The Ising ferromagnet in a field on a two-dimensional net with coordination 4 and 6, from its Lee–Yang zeros

The infinite net has sites A, B and C in each cell (r₁,r₂). The bonds are A–A(0,1), A–B, A–C(1,−1), B–B(0,1), B–C, B–C(−1,0), B–C(0,−1), C–C(0,1) and their translates, where a bare letter means cell 0. Relative to all spins up, each bond of unlike spins has weight u = e^(−2βJ) = 3/4, and each down spin z = e^(−2βh) = 1/3. Bound p = lim (ln Z)/N per site.

Bounds, including that on the zeros' angle, are rounded outwards (lower ones down, upper ones up). Gaps come from the printed numbers.

By Lee and Yang all zeros lie at z = e^(iθ), so p is the mean of g(x) = ½ ln(4/9 + (1/3)x) over x = 2 − 2cos θ in [0, 4], and g's derivatives alternate in sign. The cluster expansion p = Σ bₖzᵏ gives cₖ = ⟨cos kθ⟩ = −k bₖ, and then ⟨x⟩ = 2 − 2c₁, ⟨x²⟩ = 6 − 8c₁ + 2c₂, and so on.

A cell has one site of coordination 4 and two sites of coordination 6, eight bonds, two triangles and five four-rings. Expanding the density of down spins on Weitz's tree of self-avoiding walks gives, per cell of three sites:
3b₁ = u⁴ + 2u⁶, so c₁ = −459/2048
3b₂ = u⁶ + (1/2)u⁸ + 3u¹⁰ − 6u¹², so c₂ ≈ −0.1379
3b₃ = u⁸ + (19/3)u¹² − 4u¹⁴ − 31u¹⁶ + (86/3)u¹⁸, so c₃ ≈ −0.08037
3b₄ = u¹⁰ + (1/2)u¹² + 16u¹⁴ − (23/4)u¹⁶ − 81u¹⁸ − (73/2)u²⁰ + 272u²² − 167u²⁴, so c₄ ≈ −0.05978
3b₅ = u¹² + 2u¹⁴ + 49u¹⁶ − 42u¹⁸ − (854/5)u²⁰ − 286u²² + 781u²⁴ + 928u²⁶ − 2348u²⁸ + (5432/5)u³⁰, so c₅ ≈ −0.04302
3b₆ = u¹⁴ + (21/2)u¹⁶ + (343/3)u¹⁸ − 87u²⁰ − 602u²² − (3701/6)u²⁴ + 1260u²⁶ + 6113u²⁸ − 5656u³⁰ − (26651/2)u³² + 20372u³⁴ − 7584u³⁶, so c₆ ≈ −0.02458
The next cₖ are about −0.00571, 0.00829.

For k = 0, 1, …, the moments mₖ = ⟨xᵏ⟩ begin 1, 2507/1024, then about 7.51708, 25.2290, 88.5430, 319.148. The means of (4 − x)xᵏ begin 1589/1024, then about 2.27589, 4.83928, 12.3731, 35.0241. These means, and the rules and series below, use the unrounded cₖ.

A Gauss, Radau or Lobatto rule replaces the spectrum by a few weighted nodes with the same moments up to order K, fixing none, one or both ends of x's range as nodes. The others are the roots of a polynomial that is orthogonal under the weight which vanishes at those ends. The rule integrates a Hermite interpolant of g, whose remainder has one sign, so rules with a node at 0 give lower bounds and the others upper bounds.
K = 1: Lobatto gives 0.3879 g(0) + 0.6121 g(4) ≈ −0.1573 + 0.1761, so p ≥ 0.018.
   Gauss gives g(2.448), so p ≤ 0.116.
K = 2: Radau gives 0.20263 g(0) + 0.7974 g(3.070) ≈ −0.0822 + 0.1530, so p ≥ 0.070.
   Radau gives 0.6125 g(1.467) + 0.3875 g(4) ≈ −0.0211 + 0.1115, so p ≤ 0.091.
K = 3: Lobatto gives 0.12035 g(0) + 0.571251 g(2.1263) + 0.308394 g(4) ≈ −0.0488 + 0.0407 + 0.0887, so p ≥ 0.0806.
   Gauss, from the roots of x² − 4.4810x + 3.4535, gives 0.41700 g(0.98896) + 0.5830 g(3.492) ≈ −0.05339 + 0.13854, so p ≤ 0.0852.
K = 4: Radau, from the roots of x² − 5.1567x + 5.5283, gives 0.07605 g(0) + 0.43081 g(1.5202) + 0.49314 g(3.6365) ≈ −0.03084 − 0.01078 + 0.12446, so p ≥ 0.0828.
   Radau, from the roots of x² − 3.5139x + 2.0351, gives 0.3046 g(0.7314) + 0.45689 g(2.7825) + 0.23855 g(4) ≈ −0.05690 + 0.07224 + 0.06863, so p ≤ 0.0840.

Gaps are relative to the last row's midpoint, p ≈ 0.0836.
K | p ≥ | p ≤ | gap/p
5 | 0.08339 | 0.08369 | 0.36%
6 | 0.083536 | 0.083615 | 0.094%
7 | 0.083574 | 0.083596 | 0.026%
8 | 0.0835845 | 0.0835904 | 0.0071%
These rules and 8 exact moments took 2 s. The cluster expansion begins with about 0.07471 + 0.007664 + 0.0009922 + 0.0001845 ≈ 0.08355. Over a range of z, K = 8 gives:
z | p ≥ | p ≤
1/10 | 0.023130 | 0.023131
1/4 | 0.060827 | 0.060828
1/3 | 0.083584 | 0.083591
1/2 | 0.13378 | 0.13396
3/4 | 0.2219 | 0.2259
9/10 | 0.277 | 0.293

The magnetization is M = ⟨(8/9)/(4/9 + (1/3)x)⟩. That function's derivatives have the opposite signs, so the K = 8 rules swap sides and give 0.812050 ≤ M ≤ 0.812149. The lowest node of the upper rule for p, x = 0.3713, proves that zeros come within 0.620 radians of z = 1.